A one-dimensional cluster ABC with contact forces

The real line holds one particle A of mass 2, one particle B of mass 2 and one particle C of mass 9. H = Σpᵢ²/2mᵢ + Σgᵢⱼδ(xᵢ − xⱼ) over three pairs (ħ = 1), where g(AB) = −3, g(AC) = −3 and g(BC) = −1. Is ABC stable, and where is the bottom E of its spectrum?

Decimal bounds, including those on the margin of stability, are rounded outwards (lower ones down, upper ones up). Percentages come from the printed bounds.

A pair of reduced mass μ has the cusp exp(−κ|x|), with κ = −μg: κ(AB) = 3 × 1 = 3, κ(AC) = 3 × 18/11 = 54/11 and κ(BC) = 1 × 18/11 = 18/11. So AB is bound at −½ × 3 × 3 = −9/2, AC is bound at −½ × 54/11 × 3 = −81/11 and BC is bound at −½ × 18/11 × 1 = −9/11.

Hall–Post: the internal kinetic energy is the sum of the pairs' relative ones with weights (mᵢ + mⱼ)/13, and each weight divides that pair's energy. That gives E ≥ −(9/2)/(4/13) − (81/11)/(11/13) − (9/11)/(11/13) = −23517/968 ≥ −24.2945.

Barta: E is at least the least Hψ/ψ of any positive ψ. The product ψ of the three cusps cancels every δ, and decays in each gap at the rate a = Σκ of the pairs spanning it. With vᵢ = −∂ᵢ ln ψ/mᵢ, the three orderings up to reflection have
ordering | a | v | Hψ/ψ = −Σ½mv² | probability
ABC | 87/11, 72/11 | −87/22, 15/22, 8/11 | −7569/484 − 225/484 − 288/121 = −4473/242 | 17/70
ACB | 87/11, 51/11 | −87/22, 4/11, 51/22 | −7569/484 − 72/121 − 2601/484 = −5229/242 | 12/35
BAC | 51/11, 72/11 | −51/22, −21/22, 8/11 | −2601/484 − 441/484 − 288/121 = −2097/242 | 29/70
The least value, in ACB, proves E ≥ −5229/242 ≥ −21.6075. The probabilities go as 1/Πa, and averaging gives E ≤ −2385/154 ≤ −15.4870.

The v need not be a gradient. Squaring ∂ᵢ + mᵢvᵢ proves E ≥ −max Σ½mv² whenever the separation speeds of two neighbours, before and after their exchange, add up to at least −2g: 6 for AB, 6 for AC and 2 for BC. The optimum rounds to this, with v reversed and negated in mirror images.
ordering | v | Σ½mv²
ABC | −3.69, 0.49, 0.71 | 16.12465
ACB | −3.39, 0.29, 2.07 | 16.15545
BAC | −3.15, −1.33, 0.99 | 16.10185
In ACB, for instance, AC has 3.68 + 2.32 = 6 with CAB and CB has 1.78 + 0.22 = 2 with ABC. Hence E ≥ −16.15545.

For an upper bound, let the rate in a gap depend freely on the two groups that it separates: a = 7.4 for A–BC, 5 for B–AC and 7.3 for C–AB.
ordering | probability | v | Σ½mv² | contacts Σga
ABC | 0.2538 | −3.7, 0.05, 73/90 | 16.65 | −22.2 − 7.3 = −29.5
ACB | 0.3706 | −3.7, 4/15, 2.5 | 20.26 | −22.2 − 5 = −27.2
BAC | 0.3756 | −2.5, −1.15, 73/90 | 10.53 | −15 − 21.9 = −36.9
The unrounded entries give E ≤ −15.7366, and sums of 3, 8 and 24 such functions give −15.7980, −15.8689 and −15.8792 (0.33 s).

Against E ≤ −15.8792, relative gaps are 53% for Hall–Post, 36% for Barta and 1.6% for the unrounded v, whose bound is −16.1303 (5 ms). Uncertified, the optimum's multipliers (and the trial state) give probability 0.416 (0.391) to ACB, 0.315 (0.354) to BAC and 0.269 (0.255) to ABC, while ⟨δ⟩ is 3.97 (3.84) for AB, 5.64 (5.53) for AC and 3.44 (3.65) for BC.

Thresholds are −81/11 for B + AC, −9/2 for C + AB and −9/11 for A + BC. So ABC is stable, by at least 8.5155 and at most 8.7667, against B + AC.